Twelve spin-polarized electrons on Haldane's sphere at 2l = 32 with Coulomb repulsion in the n = 2 level

N = 12 spin-polarized electrons share the 33 orbitals of one Landau level on a sphere, a finite shell with l = 16. That is the value 2l = (5/2) N + 2 of the conjugate Read–Rezayi ν = 2/5 state. With n_m the number of pairs of angular momentum 2l − m (m odd), and Haldane's pseudopotentials V_m as coefficients,
H = 0.41 n₁ + 0.3695 n₃ + 0.3112 n₅ + 0.2493 n₇ + 0.2181 n₉ + 0.1983 n₁₁ + 0.1844 n₁₃ + 0.1741 n₁₅ + 0.1663 n₁₇ + 0.1602 n₁₉ + 0.1555 n₂₁ + 0.1518 n₂₃ + 0.1491 n₂₅ + 0.147 n₂₇ + 0.1457 n₂₉ + 0.145 n₃₁.
These are the rounded values for 1/r (in units of e²/εℓ) in the n = 2 Landau level, with r the chord in magnetic lengths ℓ and radius √14. There is no neutralizing background. Bound the ground-state energy E.

Bounds are rounded outwards (lower ones down, upper ones up), and the certificate's constant down. Gaps come from the printed numbers.

The 16 numbers n_m ≥ 0 sum to 66. Spread evenly over the pair states they give 16.347, the mean energy of all 3.5×10⁸ states. The occupations 110000000000111111110000000000011 of the L_z orbitals give E ≤ 15.500. An unrestricted determinant (0.2 s) gives E ≤ 15.421. Gaps to the best upper bound are given as shares of the 0.926 gained below that mean.

Minimizing ⟨H⟩ over mean n_m, under conditions that every state obeys, bounds E from below. The rank-k density multipole has the square G_k = 12 + 2 Σ R_k(m) n_m ≥ 0, where the 6j symbol in R_k(m) = 33(−1)^m{16 16 32−m; 16 16 k} makes it a polynomial in x = (32 − m)(33 − m)/544 − 1: R₁ = x, R₂ = (1632 x² + 3 x − 544)/1085.
With G₁ alone, the minimum 13.560 has n₉ = 358/15 and n₁₁ = 632/15, where R₁ ≈ 0.015, −0.151 and G₁ = 0. Dually, with rounded multipliers, every V_m ≥ 0.2163 + 0.1197 R₁, and Σ R_k n_m ≥ −6, so E ≥ 66·0.2163 − 6·0.1197 ≥ 13.557.
With G₁ and G₂ alone, the minimum 14.839 has n₁ ≈ 0.350, n₇ ≈ 49.63 and n₃₁ ≈ 16.02, where R₂ ≈ 0.521, −0.444, 0.989 and G₁ = G₂ = 0. Dually, again with rounded multipliers, every V_m ≥ 0.2450 + 0.1614 R₁ + 0.0614 R₂, so E ≥ 66·0.2450 − 6·0.2228 ≥ 14.833.
With G₁, …, G₃ alone, the minimum 14.988 has n₁ ≈ 8.64, n₉ ≈ 41.80, n₂₃ ≈ 8.87 and n₂₇ ≈ 6.69, where R₃ ≈ 0.174, −0.027, −0.198, −0.690 and G₁ = G₂ = G₃ = 0.
With G₁, …, G₆ alone, the minimum 15.011 has n₁ ≈ 8.40, n₇ ≈ 5.01, n₉ ≈ 34.49, n₁₇ ≈ 4.14, n₁₉ ≈ 5.51 and n₃₁ ≈ 8.46, where R₆ ≈ −0.451, −0.062, −0.314, 0.270, 0.001, 0.923 and G₁ = G₂ = G₃ = G₅ = G₆ = 0.
Each row gives the bound, and the multipole that its minimum violates most, both from unrounded n_m.
conditions | E ≥ | gap | worst multipole | time
G_k, k ≤ 1 | 13.560 | 201% | G₂ = −51 | <1 ms
G_k, k ≤ 2 | 14.839 | 63% | G₇ = −47 | 1 ms
G_k, k ≤ 3 | 14.988 | 47% | G₆ = −28 | 1 ms
G_k, k ≤ 4 | 14.988 | 47% | G₆ = −28 | 2 ms
G_k, k ≤ 5 | 14.988 | 47% | G₆ = −28 | 2 ms
G_k, k ≤ 6 | 15.011 | 44% | G₇ = −24 | 3 ms
G_k, k ≤ 8 | 15.049 | 40% | G₁₉ = −5.9 | 4 ms
G_k, k ≤ 10 | 15.049 | 40% | G₁₉ = −5.9 | 4 ms
G_k, k ≤ 12 | 15.050 | 40% | G₁₉ = −4.4 | 7 ms
G_k, k ≤ 16 | 15.050 | 40% | G₁₉ = −4.4 | 10 ms
G_k, k ≤ 20 | 15.052 | 40% | all ≥ 0 | 40 ms
Onsager's choice, subtracting the potential's own multipole expansion, gives 13.875 (gap 167%).

A rounded certificate for the full linear program subtracts
0.0798 G₁ + 0.0322 G₂ + 0.0053 G₃ + 0.002 G₅ + 0.0043 G₆ + 0.003 G₇ + 0.0004 G₁₂ + 0.0002 G₁₉ + 0.0001 G₂₀
from H, leaving the constant −1.52760 and pair energies ≥ 0.25114. So E ≥ 66·0.25114 − 1.52760 ≥ 15.047. The best trial state's excess of 0.374 over that sits, by unrounded values, in n₅ (28%), n₃ (16%), G₂ (16%), G₁ (15%), G₆ (7%) and G₇ (5%), with the other 13% in smaller terms. The unrounded certificate, which isn't printed, proves the stronger 15.052.

For cubic O, O†O + OO† has no three-body part, so it constrains the n_m too. Its positivity for O = a†a†a† (T1: 43 blocks up to 6×6, 90 ms) gives 15.072 (gap 38%). Adding O = a†a†a (T2: 47 blocks up to 16×16, 0.3 s) gives 15.251 (gap 18%). In all, 15.251 ≤ E ≤ 15.421, with the lower bound from the run with T2, whose own certificate isn't printed.

The mean n_m for m ≤ 19 at each optimum, and the structure factor from all the unrounded n_m (uncertified):
m | x | spread evenly | linear program | + T1, T2 | best trial
1 | 0.82 | 7.88 | 7.90 | 6.85 | 6.37
3 | 0.60 | 7.38 | 0 | 1.89 | 2.76
5 | 0.39 | 6.88 | 0 | 3.67 | 6.49
7 | 0.19 | 6.38 | 16.22 | 12.72 | 8.75
9 | 0.01 | 5.88 | 13.52 | 8.17 | 9.36
11 | −0.15 | 5.38 | 4.03 | 8.92 | 7.99
13 | −0.30 | 4.88 | 10.62 | 5.68 | 5.63
15 | −0.44 | 4.38 | 1.70 | 3.51 | 3.68
17 | −0.56 | 3.88 | 0 | 1.98 | 2.10
19 | −0.67 | 3.38 | 0 | 1.09 | 1.35
G_k/12 for k = 1, …, 12, linear program: 0, 0, 0, 3.60, 0, 0, 0, 0.26, 1.49, 0.87, 0.71, 0.
+ T1, T2: 0.004, 0.06, 0.34, 2.44, 0.42, 0.31, 0.32, 0.54, 0.86, 0.97, 0.78, 0.64.
Best trial: 0.06, 0.15, 0.26, 2.16, 0.42, 0.52, 0.54, 0.61, 0.68, 0.80, 0.81, 0.94.

Adding ⟨H⟩ ≤ 15.421 and extremizing each quantity proves that every ground state has 3.04 ≤ ⟨n₁⟩ ≤ 10.06, ⟨n₃⟩ ≤ 9.60, 4.20 ≤ ⟨G₄⟩ ≤ 32.03 and G₁ ≤ 2.15. As L(L + 1) = 272 G₁, its angular momentum is L ≤ 23, out of a possible 126.